Entropy of the two-species Widom–Rowlinson gas on a two-dimensional net with coordination 3, 4 and 5

The infinite net has sites A, B and C in each cell (x,y). The bonds are A–A(0,1), A–B(−1,0), A–C, A–C(0,−1), B–B(0,1), B–C and their translates, where a bare letter means cell 0. Each site is empty (0, with n = 0) or holds a particle a or b (n = 1). cᵢⱼ is 1 for two particles of different species and otherwise 0. The Boltzmann weight has a factor (1 − cᵢⱼ) for each bond. Z sums these weights on a box of N sites with free boundaries. Bound p = lim (ln Z)/N, the entropy per site.

Bounds are rounded outwards (lower ones down, upper ones up). Gaps and percentages come from the printed numbers.

Give the states 0, a, b independent probabilities (1/2, 1/2, 0) on every site, which breaks no exclusion. No state has an entropy above p, so p ≥ 0.6931.

Order the sites by y, then x, then letter, and write the weight as a product of one factor W per site, which depends on that site and on a few earlier ones, its shield. Summing over the last site turns its W into a number R(shield), and so on backwards, so each site multiplies Z by between min R and max R. Moving a positive factor from some sites in one W to their translates in another leaves p unchanged, and can make R more even. Each site is numbered 0, and its shield 1, 2, … is the first k of its list, but always includes those before the semicolon, with which it interacts.
A: B(−1,0), C(0,−1), A(0,−1); B(0,−1), A(1,−1), C(1,−1), A(−1,0), C(−1,0), B(1,−1)
B: B(0,−1); A, A(1,−1), C(1,−1), B(1,−1), B(−1,0), A(2,−1), C(2,−1), A(−1,0)
C: B, A; B(−1,0), A(−1,0), C(−1,0), B(−2,0), A(1,−1), C(1,−1), B(1,−1)
Shield states are listed up to permuting the species. States that break an exclusion within the shield cannot occur, and are left out.

With nothing moved, only the sites that interact with site 0 matter.
A: With the exclusion already obeyed on 2–3, W = (1 − c₀₁)(1 − c₀₂)(1 − c₀₃), so R(000) = 3, R(a0b) = R(ab0) = R(abb) = 1, and otherwise R = 2.
B: W = (1 − c₀₁), so R(0) = 3, R(a) = 2.
C: W = (1 − c₀₁)(1 − c₀₂), so R(00) = 3, R(0a) = R(a0) = R(aa) = 2, R(ab) = 1.
Hence 1 × 2 × 1 ≤ e^(3p) ≤ 3 × 3 × 3, and 0.231 ≤ p ≤ 1.099.

At k = 1, move factors from 3 of A to 0 of A; 2 of A to 0 of C; 1 of B to 0 of B; 2 of C to 0 of A and 2,3 of A to 0,2 of C.
A: With the exclusion already obeyed on 2–3, W = (1 − c₀₁)(1 − c₀₂)(1 − c₀₃) · (5/7)^(n₀ − n₂ + n₂n₃ − n₃) · (3/5)^n₀, so R(000) = 1 + 2×3/7 = 13/7, R(a00) = 1 + 3/7 = 10/7, R(a0b) = R(ab0) = R(abb) = 7/5, and otherwise R = 2.
B: W = (1 − c₀₁) · (5/7)^(n₀ − n₁), so R(0) = 1 + 2×5/7 = 17/7, R(a) = 7/5 + 1 = 12/5.
C: W = (1 − c₀₁)(1 − c₀₂) · (5/7)^(n₀ − n₀n₂) · (5/3)^n₂, so R(00) = 1 + 2×5/7 = 17/7, R(0a) = R(aa) = 2×5/3 = 10/3, R(a0) = 1 + 5/7 = 12/7, R(ab) = 5/3.
Hence 7/5 × 12/5 × 5/3 ≤ e^(3p) ≤ 2 × 17/7 × 10/3, and 0.574 ≤ p ≤ 0.929.

At k = 2, move factors from 3 of A to 0 of A; 2 of A to 0 of C; 1 of B to 0 of B; 1 of C to 0 of B; 2,3 of A to 0,2 of C and 1,2 of C to 0,2 of B.
A: With the exclusion already obeyed on 2–3, W = (1 − c₀₁)(1 − c₀₂)(1 − c₀₃) · (5/8)^(n₀ − n₂ + n₂n₃ − n₃), so R(000) = 1 + 2×5/8 = 9/4, R(a00) = 1 + 5/8 = 13/8, R(a0b) = R(ab0) = R(abb) = 8/5, and otherwise R = 13/5.
B: W = (1 − c₀₁) · (7/10)^(n₀ − n₁) · (7/9)^n₀ · (7/6)^(n₀n₂) · (4/7)^c₀₂, so R(00) = 1 + 2×49/90 = 94/45, R(0a) = 1 + 343/540 + 49/135 = 1079/540, R(a0) = 10/7 + 7/9 = 139/63, R(aa) = 10/7 + 49/54 = 883/378, R(ab) = 10/7 + 14/27 = 368/189.
C: W = (1 − c₀₁)(1 − c₀₂) · (5/8)^(n₀ − n₀n₂) · (9/7)^n₁ · (6/7)^(n₁n₂) · (7/4)^c₁₂, so R(00) = 1 + 2×5/8 = 9/4, R(0a) = 2, R(a0) = 9/7 + 45/56 = 117/56, R(aa) = 2×54/49 = 108/49, R(ab) = 27/14.
Hence 8/5 × 368/189 × 27/14 ≤ e^(3p) ≤ 13/5 × 883/378 × 9/4, and 0.597 ≤ p ≤ 0.872.

Next, arbitrary moved factors are optimized for each side separately, the lower one by a local search. The upper bound is then the Markov entropy decomposition, which replaces the entropy per site by that of a site given its shield. Gaps are relative to Δ ≈ 0.774, the midpoint of the best bounds.
k | shield states | p ≥ | p ≤ | gap/Δ | time
1 | 18 | 0.718 | 0.851 | 17% | 0.3 s
2 | 21 | 0.732 | 0.819 | 11% | 0.3 s
3 | 33 | 0.743 | 0.810 | 8.7% | 0.3 s
4 | 84 | 0.763 | 0.785 | 2.8% | 0.4 s
5 | 186 | 0.766 | 0.783 | 2.2% | 0.6 s
6 | 442 | 0.7705 | 0.7781 | 0.98% | 0.9 s
7 | 1,239 | 0.7710 | 0.7777 | 0.87% | 5 s
8 | 2,719 | 0.7727 | 0.7761 | 0.44% | 23 s
9 | 7,067 | 0.7731 | 0.7758 | 0.35% | 35 s

Adding B(0,−1) for A, C(1,−1) for B and A(−1,0) for C at k = 4 divides the gap by 3.0, while adding A(−1,0) for A, A(2,−1) for B and A(1,−1) for C at k = 7 removes 12% of it. The Bethe approximation, 0.7622, lies 1.4% of Δ below the best lower bound. At k = 6, the upper bound is 1.099 with nothing moved, 0.8814 with one-site factors, 0.7917 with pairs, 0.7789 with triples and 0.7781 with four-site factors, as with all factors.

The local distribution that attains the k = 9 upper bound has, uncertified, ⟨nᵢ⟩ = 0.438, against 0.500 in the product state. With an added weight w^(nᵢ) for each site, the bounds on p are these.
w | product state ≥ | k = 6 ≥ | k = 6 ≤
4/5 | 0.587 | 0.6797 | 0.6840
7/8 | 0.628 | 0.7153 | 0.7207
10/11 | 0.646 | 0.7308 | 0.7368
1 | 0.693 | 0.7705 | 0.7781
11/10 | 0.741 | 0.8116 | 0.8212
8/7 | 0.761 | 0.828 | 0.840
5/4 | 0.810 | 0.868 | 0.883